The best shape of cluster for the t–J model on the simple cubic lattice at n = 3/5

Spin-½ electrons move on an infinite three-dimensional lattice, and the operators c are projected so that no site is doubly occupied. The bond vectors, in the lattice basis, are (1,0,0), (0,1,0), (0,0,1). Each site has six bonds.

  H = Σ_bonds [−t T_ij + J(S_i·S_j − (1/4) n_i n_j)],

with T_ij = Σ_σ (c†_iσ c_jσ + h.c.), n_i = n_i↑ + n_i↓ and S_i the spin at i. Here t = 1 and J = 1. There are n = 3/5 electrons per site, and e is the ground-state energy per site.

Which of these clusters of seven sites gives the highest lower bound on e? Sites are named by position, so 100 is the site at (1,0,0).
  (a) 010 011 012 021 100 101 110
  (b) 010 011 012 020 101 111 121
  (c) 000 001 002 010 012 101 111
  (d) 011 101 110 111 112 121 211
  (e) 000 001 002 010 011 102 111
  (f) 000 001 002 011 101 110 111
  (g) 001 002 010 011 101 102 111
  (h) 000 001 002 010 011 100 101
  (i) 000 001 010 011 100 101 110

Bounds are rounded outwards (lower ones down, upper ones up). Gaps come from the printed numbers.

Averaging a ground state over the lattice's symmetries keeps its energy and gives equivalent terms equal means. So if a cluster operator h has the same total coefficient, for each type of term, as one cell of H − μ Σ n_i, then e − 0.6μ = ⟨h⟩, which is at least the lowest level λ of h over all sectors of particle number and Sᶻ. Each bound has its own best μ, and a cluster's means refer to a mixture of the lowest states of h with the right density. A cell has three bonds, so with the sites numbered as listed, equal weights are:
cluster | bonds | shape | weight of a bond | of a site
(a) | 12 17 23 24 56 57 | tree | 1/2 | 1/7
(b) | 12 14 23 26 56 67 | tree | 1/2 | 1/7
(c) | 12 14 23 26 35 67 | tree | 1/2 | 1/7
(d) | 14 24 34 45 46 47 | star | 1/2 | 1/7
(e) | 12 14 23 25 36 45 57 | 4-ring, three dangling sites | 3/7 | 1/7
(f) | 12 23 24 25 47 57 67 | 4-ring, three dangling sites | 3/7 | 1/7
(g) | 12 14 15 26 34 47 56 57 | two 4-rings, one dangling site | 3/8 | 1/7
(h) | 12 14 16 23 25 27 45 67 | two 4-rings, one dangling site | 3/8 | 1/7
(i) | 12 13 15 24 26 34 37 56 57 | three 4-rings | 1/3 | 1/7

Upper bounds come from trial states. Uncorrelated sites, filled at random, have energy −0.27. A Fermi sea with one fixed spin direction on each site in a tripled cell (a net spin of 0.10 per site, densities that differ by up to 0.08 on equivalent sites) gives e ≤ −0.9768. Separate rods holding 2/3 of the bonds, in matrix-product states of bond dimension 120, give e ≤ −1.2286. A gap is the distance from a lower bound to −1.2286, relative to the energy −0.27 + 1.2286 = 0.9586 gained over the uncorrelated sites.

Each bound is at its best μ. N lists the particle numbers in one optimal mixture, with uncertified probabilities.
cluster | equal weights | optimized weights | gap | N | seconds
(a) | −2.5205 | −2.4031 | 123% | 4 (0.80), 5 (0.20) | 0.5
(b) | −2.4655 | −2.3189 | 114% | 4 (0.80), 5 (0.20) | 0.5
(c) | −2.4644 | −2.3343 | 115% | 4 (0.80), 5 (0.20) | 0.2
(d) | −1.8366 | −1.8330 | 63% | 4 (0.90), 6 (0.10) | 0.3
(e) | −2.3194 | −2.1991 | 101% | 3 (0.025), 4 (0.750), 5 (0.225) | 0.7
(f) | −2.2410 | −2.1701 | 98% | 4 (0.80), 5 (0.20) | 0.4
(g) | −2.2295 | −2.1386 | 95% | 4 (0.80), 5 (0.20) | 0.7
(h) | −2.1267 | −2.0669 | 87% | 4 (0.80), 5 (0.20) | 0.4
(i) | −2.0561 | −2.0440 | 85% | 4 (0.80), 5 (0.20) | 0.2

Cluster (d) is best either way. More bonds do not settle it: (i) has 9, against 6 in (d). Reweighting helps (b) most, by 0.1466.

The weights of (a), at μ = −0.49, round to
  h = −0.88 T_12 − 0.56 T_17 − 1.42(T_23 + T_24)/2 − 0.01 T_56 − 0.13 T_57 + 1.43 S_1·S_2 + 0.64 S_1·S_7 + 0.98(S_2·S_3 + S_2·S_4)/2 − 0.05 S_5·S_7 + 0.4 n_1 n_2 − 0.25 n_1 n_7 − 0.83(n_2 n_3 + n_2 n_4)/2 − 0.01 n_5 n_6 − 0.06 n_5 n_7 + 0.03 n_1 + 0.2 n_2 + 0.08(n_3 + n_4)/2 − 0.02 n_5 + 0.2 n_7.
With 0, 1, 2, … electrons the lowest levels are about 0.00, −1.28, −1.95, −2.095, −2.109, −2.113, −2.079, −1.65. The proved minimum gives e ≥ −2.1128 − 0.49 × 0.6 = −2.4068. A separate certificate, not shown, has less rounded coefficients, and its own minimum over all particle numbers gives −2.4031.

The weights of (i), at μ = −0.03, round to
  h = −1.03(T_12 + T_13 + T_15)/3 − 1.97(T_24 + T_26 + T_34 + T_37 + T_56 + T_57)/6 + 1.18(S_1·S_2 + S_1·S_3 + S_1·S_5)/3 + 1.82(S_2·S_4 + S_2·S_6 + S_3·S_4 + S_3·S_7 + S_5·S_6 + S_5·S_7)/6 − 0.13(n_1 n_2 + n_1 n_3 + n_1 n_5)/3 − 0.62(n_2 n_4 + n_2 n_6 + n_3 n_4 + n_3 n_7 + n_5 n_6 + n_5 n_7)/6 − 0.13 n_1 + 0.01(n_2 + n_3 + n_5)/3 + 0.15(n_4 + n_6 + n_7)/3.
The levels are about 0.00, −0.90, −1.63, −1.84, −2.026, −2.027, −2.012, −1.93. The proved minimum gives e ≥ −2.0266 − 0.03 × 0.6 = −2.0446. A separate certificate with less rounded coefficients gives −2.0440.

For (d), at μ = −0.11, h is the sum over rows of the coefficient times the average of the operators.
operators | equal share | mean at equal shares (uncertified) | optimized coefficient, rounded
n_i, total 0.11:
  n_1, n_2, n_3, n_5, n_6, n_7 | 6/7 | 0.59 | −0.08
  n_4 | 1/7 | 0.63 | 0.19
The terms that leave no choice add −3(T_14 + T_24 + T_34 + T_45 + T_46 + T_47)/6 + 3(S_1·S_4 + S_2·S_4 + S_3·S_4 + S_4·S_5 + S_4·S_6 + S_4·S_7)/6 − 0.75(n_1 n_4 + n_2 n_4 + n_3 n_4 + n_4 n_5 + n_4 n_6 + n_4 n_7)/6.
The levels are about 0.00, −1.14, −1.763, −1.763, −1.767, −1.763, −1.766, −1.64. The proved minimum gives e ≥ −1.7671 − 0.11 × 0.6 = −1.8331. A separate certificate with less rounded coefficients gives −1.8330. Equal weights let ⟨n_4⟩ exceed ⟨n_1⟩ by 0.04, and the optimum brings both to about 0.60.

The gap 0.6044 of (d) splits among the terms of H by the difference of their uncertified means:
term | coefficient per site | mean in the bound | in the best trial state | part of the gap
T_ij | −3 | 0.45554 | 0.26123 | 0.5829
S_i·S_j | 3 | −0.07500 | −0.06346 | 0.0346
n_i n_j | −0.75 | 0.32179 | 0.33943 | −0.0132
These approximate parts add up to 0.6043.

Two shapes can share H, each adding its own λ. Pairing (d) with (a), (b), (c), (e), (f), (g), (h) or (i) gains nothing at this precision.

Result: −1.8330 ≤ e ≤ −1.2286, a gap of 63%. The lower bound comes from the separate certificate for cluster (d). The best mean-field energy found, −0.9768, is too high by 0.2518 to 0.8562.

With J set to zero, the optimized bounds become (a) −1.8174, (b) −1.7469, (c) −1.7765, (d) −1.3678, (e) −1.6896, (f) −1.6281, (g) −1.6348, (h) −1.5854 and (i) −1.5849, so the lead is unchanged.